Is there a gap in a qutrit chain with the moves 01 ↔ 20, 02 ↔ 12 and 21 ↔ 22?

Each site of an infinite chain has the states |0⟩, |1⟩, |2⟩, and H = Σhᵢ, where hᵢ acts on 2 consecutive sites as P₁ + P₂ + P₃ + P₄, with orthogonal projectors on
P₁: 2|01⟩ − |20⟩
P₂: |02⟩ − 2|12⟩
P₃: |21⟩ + 2|22⟩
P₄: the span of |10⟩, |11⟩
Bound Δ, the infimum of the positive spectrum over all finite defects and domain walls between zero-energy states.

All bounds are rounded outwards (lower ones down, upper ones up). The percentage width comes from the printed bounds, as does the percentage after “at least”, which is rounded down.

Up to period 3, the repeating pattern on which no term acts is 0.

Upper bounds. H maps a finite defect in such patterns only to other shapes and positions of it, and any positive level among these is at least Δ. A search of hundreds of defects for low levels gave this example:
- …000 202001 000… reaches more than 1000 shapes. Keeping 3, 10, 40, 200, 1000 of them, always adding the narrowest neighbour (widths up to 6, 6, 6, 7, 8), and minimizing ⟨H²⟩/⟨H⟩, which ignores zero modes, gives Δ ≤ 2.24, 0.211, 0.156, 0.147, 0.145.

On 3 sites, h₁+h₂ splits the strings on which it acts into connected classes:
001 020 101 120: [[4,−2,0,0], [−2,2,0,−2], [0,0,9,−2], [0,−2,−2,5]]/5, characteristic polynomial 125x⁴ − 500x³ + 625x² − 250x + 4, eigenvalues 0.0167, 0.818, 1.18, 1.98
002 012 202 211 212 221 222: [[1,−2,0,0,0,0,0], [−2,8,−2,0,0,0,0], [0,−2,2,0,−2,0,0], [0,0,0,6,0,2,0], [0,0,−2,0,5,0,2], [0,0,0,2,0,5,2], [0,0,0,0,2,2,8]]/5, eigenvalues 0.00760, 0.184, 0.565, 1, …
010 200: [[9,−2], [−2,1]]/5, characteristic polynomial 5x² − 10x + 1, eigenvalues (5 − 2√5)/5, (5 + 2√5)/5
011 201 210 220: [[9,−2,0,0], [−2,5,0,−2], [0,0,6,2], [0,−2,2,5]]/5, characteristic polynomial (x − 1)(x − 2)(25x² − 50x + 17), eigenvalues (5 − 2√2)/5, 1, (5 + 2√2)/5, 2
021 022 121 122: [[2,2,−2,0], [2,5,0,−2], [−2,0,5,2], [0,−2,2,8]]/5, eigenvalues 0, 1 (×2), 2
100: 1
102 112: [[6,−2], [−2,9]]/5, eigenvalues 1, 2
110 (and 1 more with this spectrum): 2

Lower bounds. Let εₘ be the least nonzero level of m consecutive terms with open ends. Terms more than 1 apart commute, so their products are ≥ 0, and ‖h‖ ≤ 1. Squaring the block and adding its translates, as Knabe did, then gives Δ ≥ (mεₘ − 1)/(m − 1), which no length below makes positive. More flexibly, a semidefinite program makes Σᵢⱼhᵢhⱼ/(m − |i − j|) − γΣhᵢ/m + Y⊗1 − 1⊗Y ≥ 0 on the block, where Y acts on the excited states of m − 1 terms, within each class of strings that they connect. Over all translates Y cancels and only distant products are missing, so H² ≥ γH and Δ ≥ γ.
m | largest matrix | εₘ ≥ | in the class of | unknowns in Y | γ | seconds
2 | 7 | 0.00759 | 002 | 5 | fails (≈ −0.92) | 0.02
3 | 20 | 0.00816 | 0021 | 63 | 0.00760 | 0.07
4 | 61 | 0.0181 | 00021 | 506 | 0.109 | 0.3
5 | 182 | 0.0281 | 000021 | 4280 | 0.131 | 17

What mattered at m = 4. Each version of that inequality is limited by a worst block state (uncertified), whose products at distance 0, 1, … add up to about the best γ, in units of its energy. With Y = 0 it has 15, 53, 31, 1% of its energy on successive terms, whereas Y forces equal shares.
version | % of its energy in the leading parts of h | products by distance | γ
Y = 0 | P₁: 37, P₃: 32, P₂: 22, P₄: 9 | 1.000, −1.390, 0.142, ≈0 | none
no products beyond distance 1 | P₁: 41, P₄: 40, P₃: 15, P₂: 4 | 1.000, −1.083 | none
full | P₁: 49, P₄: 38, P₂: 8, P₃: 5 | 1.000, −0.995, 0.097, 0.007 | 0.109

So 0.131 ≤ Δ ≤ 0.145, a width of 9.7% of the upper bound. The level ε₅ ≤ 0.0282, with 13, 28, 34, 24, 1% of its energy on successive terms, lies at least 78% below Δ: the ends put it inside the bulk gap.